Local energies of the pair of XX chains with Ising rungs

Each cell n ∈ ℤ has two spins ½, with Pauli matrices (Xₙ, Yₙ, Zₙ) and (X′ₙ, Y′ₙ, Z′ₙ), and

H = Σₙ [XₙXₙ₊₁ + YₙYₙ₊₁ + X′ₙX′ₙ₊₁ + Y′ₙY′ₙ₊₁ + 0.5 ZₙZ′ₙ].

Bound the ground-state energy per cell, e, by Barta's inequality with Jastrow functions.

Bounds are rounded outwards (lower ones down, upper ones and ⟨H⟩ up), but a fraction's decimal after ≈ is rounded to the nearest. Gaps come from the printed bounds.

Turning sites 1, 1′, 3, 3′, … by π about z leaves no positive off-diagonal element. The ground state is then nonnegative, so for any ψ > 0, e is an average of the local energy Hψ/ψ per cell over configurations, and at least its minimum. A pattern lists the sites in the order 1, 1′, 2, … and repeats.

For ψ = 1 the local energy is 0.5 on ↑↑, −0.5 on ↑↓, −2 on ↑↑↑↓, −3.5 on ↑↑↓↓, −4.5 on ↑↓↓↑ and −19/6 on ↑↓↑↓↓↑, and a search of all patterns finds nothing lower than −4.5.

For ψ = Πₙ u^((1/2) Z′ₙZₙ₊₁), lowering Zₙ and raising Zₙ₊₁ multiplies ψ by u^(−Z′ₙ₋₁ + Z′ₙ); lowering Z′ₙ and raising Z′ₙ₊₁, by u^(−Zₙ₊₁ + Zₙ₊₂) (with the values before the move).

pattern | local energy | at u = 16/15
↑↑ | 0.5 | 0.5000
↑↓ | −0.5 | −0.5000
↑↑↑↓ | −2 | −2.0000
↑↑↓↓ | 0.5 − 4u² | −4.0511
↑↓↓↑ | −0.5 − 4u⁻² | −4.0156
↑↑↓↑↑↓ | −1.5 − (4/3)u² | −3.0170

Each piece of the local energy depends on at most four consecutive spins, so a configuration is a path through overlapping words, and the lowest is a cycle. The table shows a few, including the lowest from a search of them all, the pattern ↑↑↓↓, so e ≥ −1823/450 ≈ −4.0511.

For ψ = Πₙ u^((1/2) ZₙZ′ₙ) v^((1/2) (ZₙZₙ₊₁ + Z′ₙZ′ₙ₊₁)), lowering Zₙ and raising Zₙ₊₁ multiplies ψ by u^(−Z′ₙ + Z′ₙ₊₁) v^(−Zₙ₋₁ + Zₙ₊₂); lowering Z′ₙ and raising Z′ₙ₊₁, by u^(−Zₙ + Zₙ₊₁) v^(−Z′ₙ₋₁ + Z′ₙ₊₂).

pattern | local energy | at u = 11/12, v = 11/13
↑↑ | 0.5 | 0.5000
↑↓ | −0.5 | −0.5000
↑↑↑↓ | −2v² | −1.4320
↑↑↓↓ | 0.5 − 4u⁻²v² | −2.9083
↑↓↓↑ | −0.5 − 4u²v² | −2.9065
↑↑↑↑↓↓↓↓ | 0.5 − 2u⁻²v⁻² | −2.8244
↑↓↑↓↓↑↓↑ | −0.5 − 2u²v⁻² | −2.8472

With words of seven spins, the search finds no cycle below the pattern ↑↑↓↓, so e ≥ −983/338 ≈ −2.9083.

A matrix-product state of bond dimension 32 gives e ≤ −2.579. Each row below optimizes one factor for every product of z components of its type and of even degree. Distances count places in the order above. The factors printed above were simplified, so a row of the same type can do better. A gap is the distance to −2.579 as a fraction of |e| ≈ 2.579.

products | factors | e ≥ | gap | some lowest patterns | ⟨H⟩ in ψ | time
pairs, distance ≤ 1 | 2 | −4.032 | 56% | ↑↑↓↓, ↑↓↓↑ | −2.011 | 0.01 s
pairs, distance ≤ 2 | 4 | −2.873 | 11% | ↑↑↓↓, ↑↓↓↑, ↑↑↑↑↓↓↓↓ | −2.301 | 0.01 s
pairs, distance ≤ 3 | 6 | −2.873 | 11% | ↑↑↓↓, ↑↓↓↑, ↑↑↑↑↓↓↓↓ | −2.301 | 0.02 s
pairs, distance ≤ 4 | 8 | −2.873 | 11% | ↑↑↓↓, ↑↓↓↑, ↑↑↑↑↓↓↓↓ | −2.262 | 0.07 s
pairs, distance ≤ 5 | 10 | −2.873 | 11% | ↑↑↓↓, ↑↓↓↑, ↑↑↑↑↓↓↓↓ | −2.255 | 0.1 s
pairs, distance ≤ 6 | 12 | −2.744 | 6.4% | ↑↑↓↓, ↑↑↑↑↓↓↓↓, ↑↓↑↓↓↑↓↑ | not computed | 0.8 s
degree ≤ 4, distance ≤ 3 | 8 | −2.862 | 11% | ↑↑↓↓, ↑↓↓↑, ↑↑↑↑↓↓↓↓ | −2.303 | 0.04 s
degree ≤ 4, distance ≤ 4 | 16 | −2.862 | 11% | ↑↑↓↓, ↑↓↓↑, ↑↑↑↑↓↓↓↓ | −2.266 | 0.09 s

So local energies and that state give −2.744 ≤ e ≤ −2.579. The lower bound comes from the optimized factors of the row “pairs, distance ≤ 6”, by a separate certificate that is not printed. For comparison, locally translation-invariant density matrices on eight spins give e ≥ −2.862 (0.7 s), a gap of 0.283, which is 1.7 times wider than the 0.165 of local energies.